From DQ towards DQG, one inequality at a time: trans-diphosphene (HPPH) with its H1–P1–P2–H2 dihedral at 120°, (6e, 5o)

The model geometry is planar C2h, with these bond lengths in Å: P1–P2 2.03; P1–H1, P2–H2 1.44. Angle: H1–P1–P2 94°. Dihedral: H1–P1–P2–H2 180°. From there the two halves turn rigidly about P1–P2, until the dihedral H1–P1–P2–H2 is 120°. H is the Coulomb Hamiltonian of 6 electrons in the 5 natural orbitals of a ¹A CASSCF/def2-SVP solution, with 13 inner orbitals (7 a, 6 b) kept full. This finite model is defined by its integrals in double precision, and its lower bounds say nothing about the continuum.

Orbitals (C2 labels; main atomic weights):
1 (b): mixed; P 3s 68%, P 3p 26%
2 (a): σ(P1–P2); P 3p 95%
3 (a): π(P1–P2); P 3p 98%
4 (b): π*(P1–P2); P 3p 98%
5 (b): σ*(P1–P2); P 3p 83%, P 3s 15%

The determinant Φ with occupations |22200⟩ lies at −682.3407 hartree. E is H's lowest singlet eigenvalue, in millihartree (mEh) from there, and −E will be called the correlation energy. Starting from the DQ lower bound, how much does each short violated inequality of type G buy?

Energy bounds are rounded outwards (lower ones down, upper ones up). The gaps and percentages that follow come from the printed numbers.

⟨H⟩ is linear in the one- and two-electron density matrices (the moments), so its minimum under conditions that every state obeys is a lower bound, here certified in interval arithmetic. The minimizing moments are called the optimum. With annihilators a, occupations n = a†a and their total N, ⟨B†B⟩ ≥ 0 for any linear combination B of monomials aa (D), a†a† (Q) or a†a (G). The moments are spin-invariant, and obey the sum rules ⟨X(N − 6)⟩ = ⟨XS_z⟩ = 0 for X = 1 or a†a.

Full CI (28 ¹A functions) gives a state Ψ with the leading weights |22200⟩ 0.889, |22020⟩ 0.088, |21111⟩ 0.013, |20202⟩ 0.0050, |02220⟩ 0.0021, |20022⟩ 0.0013 and occupations 1.994, 1.975, 1.807, 0.196, 0.028. Ψ proves E ≤ −57.62 and is numerically exact, so a lower bound's gap to that is its own slack. DQ gives E ≥ −158.5, a gap of 175% of the correlation energy, and DQG gives E ≥ −60.32 (4.7%, in 0.06 s). Each step below finds a few monomials that expose a violation in the last optimum, imposes the condition on all their combinations (a small block of its matrix), and minimizes again. Progress is given as a share of the way from DQ to DQG. Moments are uncertified, and those of the DQ optimum include the occupations 1.986, 1.819, 1.751, 0.261, 0.183.

Step 1. The optimum violates G on orbitals 2 [σ(P1–P2)], 3 [π(P1–P2)], 4 [π*(P1–P2)] and 5 [σ*(P1–P2)]. Take B₁ = a†₄↓a₃↓, B₂ = a†₃↑a₄↑ and B₃ = a†₂↑a₅↑.
rounded mean of | Ψ | DQ
B₁†B₁ = n₃↓(1−n₄↓) = n₃↓ − n₃↓n₄↓ | 0.901 | 0.870
B₂†B₂ = (1−n₃↑)n₄↑ = n₄↑ − n₃↑n₄↑ | 0.095 | 0.124
B₃†B₃ = (1−n₂↑)n₅↑ = n₅↑ − n₂↑n₅↑ | 0.012 | 0.091
B₁†B₂ = a†₃↓a₄↓a†₃↑a₄↑ = a†₃↑a†₃↓a₄↓a₄↑ | −0.283 | −0.318
B₁†B₃ = a†₃↓a₄↓a†₂↑a₅↑ = −a†₂↑a†₃↓a₅↑a₄↓ | −0.063 | −0.283
B₂†B₃ = a†₄↑a₃↑a†₂↑a₅↑ = −a†₂↑a†₄↑a₅↑a₃↑ | 0.024 | −0.010
For B = B₁ + 2B₂ + 2B₃, the last column gives ⟨B†B⟩ = 0.870 + 4×0.124 + 4×0.091 − 4×0.318 − 4×0.283 − 8×0.010 = −0.754, against 0.137 in Ψ. Then E ≥ −135.6, up by 22.9, and 23% of the way.

Step 2. The optimum violates G on orbitals 2 [σ(P1–P2)], 3 [π(P1–P2)], 4 [π*(P1–P2)] and 5 [σ*(P1–P2)]. Take B₁ = a†₄↓a₅↓ and B₂ = a†₃↑a₂↑.
rounded mean of | Ψ | after step 1
B₁†B₁ = (1−n₄↓)n₅↓ = n₅↓ − n₄↓n₅↓ | 0.011 | 0.001
B₂†B₂ = n₂↑(1−n₃↑) = n₂↑ − n₂↑n₃↑ | 0.094 | 0.000
B₁†B₂ = a†₅↓a₄↓a†₃↑a₂↑ = a†₃↑a†₅↓a₄↓a₂↑ | −0.010 | −0.097
In the last column B₂ has a mean square of about zero, which by Cauchy–Schwarz leaves no room for such a cross term. For B = B₁ + B₂, ⟨B†B⟩ = 0.001 + 0.000 − 2×0.097 = −0.193, against 0.085 in Ψ. Then E ≥ −125.7, up by 9.9, and 33% of the way.

Step 3. The optimum violates G on orbitals 2 [σ(P1–P2)], 3 [π(P1–P2)], 4 [π*(P1–P2)] and 5 [σ*(P1–P2)]. Take B₁ = a†₅↓a₂↓, B₂ = a†₄↑a₃↑ and B₃ = a†₂↑a₅↑.
rounded mean of | Ψ | after step 2
B₁†B₁ = n₂↓(1−n₅↓) = n₂↓ − n₂↓n₅↓ | 0.985 | 0.922
B₂†B₂ = n₃↑(1−n₄↑) = n₃↑ − n₃↑n₄↑ | 0.901 | 0.912
B₃†B₃ = (1−n₂↑)n₅↑ = n₅↑ − n₂↑n₅↑ | 0.012 | 0.077
B₁†B₂ = a†₂↓a₅↓a†₄↑a₃↑ = −a†₂↓a†₄↑a₅↓a₃↑ | 0.013 | −0.001
B₁†B₃ = a†₂↓a₅↓a†₂↑a₅↑ = a†₂↑a†₂↓a₅↓a₅↑ | −0.077 | −0.306
B₂†B₃ = a†₃↑a₄↑a†₂↑a₅↑ = −a†₂↑a†₃↑a₅↑a₄↑ | −0.036 | −0.266
For B = B₁ + B₂ + 3B₃, the last column gives ⟨B†B⟩ = 0.922 + 0.912 + 9×0.077 − 2×0.001 − 6×0.306 − 6×0.266 = −0.907, against 1.342 in Ψ. Then E ≥ −107.7, up by 18.0, and 52% of the way.

Step 4. The optimum violates G on orbitals 2 [σ(P1–P2)], 3 [π(P1–P2)], 4 [π*(P1–P2)] and 5 [σ*(P1–P2)]. Take B₁ = a†₅↑a₃↓ and B₂ = a†₂↑a₄↓.
rounded mean of | Ψ | after step 3
B₁†B₁ = n₃↓(1−n₅↑) = n₃↓ − n₃↓n₅↑ | 0.896 | 0.877
B₂†B₂ = (1−n₂↑)n₄↓ = n₄↓ − n₂↑n₄↓ | 0.006 | 0.017
B₁†B₂ = a†₃↓a₅↑a†₂↑a₄↓ = a†₂↑a†₃↓a₅↑a₄↓ | 0.063 | 0.213
In the last column the cross term's size exceeds the Cauchy–Schwarz limit √(0.877×0.017) = 0.122. For B = B₁ − 3B₂, ⟨B†B⟩ = 0.877 + 9×0.017 − 6×0.213 = −0.248, against 0.572 in Ψ. Then E ≥ −104.6, up by 3.1, and 55% of the way.

Step 5. The optimum violates G on orbitals 4 [π*(P1–P2)] and 5 [σ*(P1–P2)]. Take B₁ = a†₅↑a₄↓ and B₂ = a†₄↑a₅↓.
rounded mean of | Ψ | after step 4
B₁†B₁ = n₄↓(1−n₅↑) = n₄↓ − n₄↓n₅↑ | 0.092 | 0.029
B₂†B₂ = (1−n₄↑)n₅↓ = n₅↓ − n₄↑n₅↓ | 0.007 | 0.005
B₁†B₂ = a†₄↓a₅↑a†₄↑a₅↓ = −a†₄↑a†₄↓a₅↓a₅↑ | −0.007 | −0.036
In the last column the cross term's size exceeds the Cauchy–Schwarz limit √(0.029×0.005) = 0.012. For B = B₁ + B₂, ⟨B†B⟩ = 0.029 + 0.005 − 2×0.036 = −0.038, against 0.085 in Ψ. Then E ≥ −104.3, up by 0.3, and 55% of the way.

Step 6. The optimum violates G on orbitals 1 [mixed], 4 [π*(P1–P2)] and 5 [σ*(P1–P2)]. Take B₁ = a†₁↑a₄↓ and B₂ = a†₄↑a₅↓.
rounded mean of | Ψ | after step 5
B₁†B₁ = (1−n₁↑)n₄↓ = n₄↓ − n₁↑n₄↓ | 0.002 | 0.009
B₂†B₂ = (1−n₄↑)n₅↓ = n₅↓ − n₄↑n₅↓ | 0.007 | 0.009
B₁†B₂ = a†₄↓a₁↑a†₄↑a₅↓ = −a†₄↑a†₄↓a₅↓a₁↑ | 0.000 | −0.028
In the last column the cross term's size exceeds the Cauchy–Schwarz limit √(0.009×0.009) = 0.009. For B = B₁ + B₂, ⟨B†B⟩ = 0.009 + 0.009 − 2×0.028 = −0.038, against 0.009 in Ψ. Then E ≥ −103.7, up by 0.6, and 56% of the way.

Step 7. The optimum violates G on orbitals 2 [σ(P1–P2)], 3 [π(P1–P2)], 4 [π*(P1–P2)] and 5 [σ*(P1–P2)]. Take B₁ = a†₄↑a₃↑, B₂ = a†₂↑a₅↑ and B₃ = a†₂↓a₅↓.
rounded mean of | Ψ | after step 6
B₁†B₁ = n₃↑(1−n₄↑) = n₃↑ − n₃↑n₄↑ | 0.901 | 0.917
B₂†B₂ = (1−n₂↑)n₅↑ = n₅↑ − n₂↑n₅↑ | 0.012 | 0.059
B₃†B₃ = (1−n₂↓)n₅↓ = n₅↓ − n₂↓n₅↓ | 0.012 | 0.059
B₁†B₂ = a†₃↑a₄↑a†₂↑a₅↑ = −a†₂↑a†₃↑a₅↑a₄↑ | −0.036 | −0.178
B₁†B₃ = a†₃↑a₄↑a†₂↓a₅↓ = −a†₂↓a†₃↑a₅↓a₄↑ | −0.063 | −0.201
B₂†B₃ = a†₅↑a₂↑a†₂↓a₅↓ = −a†₂↓a†₅↑a₅↓a₂↑ | 0.005 | 0.000
For B = B₁ + 2B₂ + 2B₃, the last column gives ⟨B†B⟩ = 0.917 + 4×0.059 + 4×0.059 − 4×0.178 − 4×0.201 + 8×0.000 = −0.127, against 0.641 in Ψ. Then E ≥ −102.1, up by 1.6, and 57% of the way.

Step 8. The optimum violates G on orbitals 2 [σ(P1–P2)], 3 [π(P1–P2)], 4 [π*(P1–P2)] and 5 [σ*(P1–P2)]. Take B₁ = a†₄↑a₃↑, B₂ = a†₃↓a₄↓ and B₃ = a†₂↑a₅↑.
rounded mean of | Ψ | after step 7
B₁†B₁ = n₃↑(1−n₄↑) = n₃↑ − n₃↑n₄↑ | 0.901 | 0.897
B₂†B₂ = (1−n₃↓)n₄↓ = n₄↓ − n₃↓n₄↓ | 0.095 | 0.090
B₃†B₃ = (1−n₂↑)n₅↑ = n₅↑ − n₂↑n₅↑ | 0.012 | 0.060
B₁†B₂ = a†₃↑a₄↑a†₃↓a₄↓ = a†₃↑a†₃↓a₄↓a₄↑ | −0.283 | −0.223
B₁†B₃ = a†₃↑a₄↑a†₂↑a₅↑ = −a†₂↑a†₃↑a₅↑a₄↑ | −0.036 | −0.163
B₂†B₃ = a†₄↓a₃↓a†₂↑a₅↑ = −a†₂↑a†₄↓a₅↑a₃↓ | 0.013 | −0.026
For B = B₁ + 2B₂ + 2B₃, the last column gives ⟨B†B⟩ = 0.897 + 4×0.090 + 4×0.060 − 4×0.223 − 4×0.163 − 8×0.026 = −0.255, against 0.157 in Ψ. Then E ≥ −99.0, up by 3.1, and 61% of the way.

Step 9. The optimum violates G on orbitals 2 [σ(P1–P2)], 3 [π(P1–P2)], 4 [π*(P1–P2)] and 5 [σ*(P1–P2)]. Take B₁ = a†₅↓a₂↓, B₂ = a†₄↓a₃↓ and B₃ = a†₂↑a₅↑.
rounded mean of | Ψ | after step 8
B₁†B₁ = n₂↓(1−n₅↓) = n₂↓ − n₂↓n₅↓ | 0.985 | 0.938
B₂†B₂ = n₃↓(1−n₄↓) = n₃↓ − n₃↓n₄↓ | 0.901 | 0.923
B₃†B₃ = (1−n₂↑)n₅↑ = n₅↑ − n₂↑n₅↑ | 0.012 | 0.060
B₁†B₂ = a†₂↓a₅↓a†₄↓a₃↓ = −a†₂↓a†₄↓a₅↓a₃↓ | 0.024 | 0.018
B₁†B₃ = a†₂↓a₅↓a†₂↑a₅↑ = a†₂↑a†₂↓a₅↓a₅↑ | −0.077 | −0.189
B₂†B₃ = a†₃↓a₄↓a†₂↑a₅↑ = −a†₂↑a†₃↓a₅↑a₄↓ | −0.063 | −0.194
For B = B₁ + B₂ + 4B₃, the last column gives ⟨B†B⟩ = 0.938 + 0.923 + 16×0.060 + 2×0.018 − 8×0.189 − 8×0.194 = −0.207, against 1.006 in Ψ. Then E ≥ −94.2, up by 4.8, and 65% of the way.

Step 10. The optimum violates G on orbitals 2 [σ(P1–P2)], 3 [π(P1–P2)], 4 [π*(P1–P2)] and 5 [σ*(P1–P2)]. Take B₁ = a†₅↑a₃↓, B₂ = a†₃↑a₅↓ and B₃ = a†₂↑a₄↓.
rounded mean of | Ψ | after step 9
B₁†B₁ = n₃↓(1−n₅↑) = n₃↓ − n₃↓n₅↑ | 0.896 | 0.933
B₂†B₂ = (1−n₃↑)n₅↓ = n₅↓ − n₃↑n₅↓ | 0.006 | 0.051
B₃†B₃ = (1−n₂↑)n₄↓ = n₄↓ − n₂↑n₄↓ | 0.006 | 0.033
B₁†B₂ = a†₃↓a₅↑a†₃↑a₅↓ = −a†₃↑a†₃↓a₅↓a₅↑ | 0.016 | 0.154
B₁†B₃ = a†₃↓a₅↑a†₂↑a₄↓ = a†₂↑a†₃↓a₅↑a₄↓ | 0.063 | 0.176
B₂†B₃ = a†₅↓a₃↑a†₂↑a₄↓ = −a†₂↑a†₅↓a₄↓a₃↑ | 0.002 | 0.002
For B = B₁ − 2B₂ − 3B₃, the last column gives ⟨B†B⟩ = 0.933 + 4×0.051 + 9×0.033 − 4×0.154 − 6×0.176 + 12×0.002 = −0.214, against 0.556 in Ψ. Then E ≥ −93.7, up by 0.5, and 66% of the way.

Some later steps, taken in the same way:
step | type | the block's lowest eigenvalue | E ≥ | of the way | gap over −E
15 | G | −0.0074 | −93.3 | 66% | 62%
20 | G | −0.0063 | −92.2 | 68% | 60%
30 | G | −0.0018 | −91.7 | 68% | 59%
40 | G | −0.00053 | −91.4 | 68% | 59%

At step 10, withdrawing the block of step 1, 2, 3, 4, 5, 6, 7, 8, 9 or 10 would cost 3.6, under 0.1, 0.1, under 0.1, under 0.1, 0.5, 3.6, 7.8, 5.1 or 0.5 mEh. After step 40, the whole matrix still has an eigenvalue of −0.19 in G.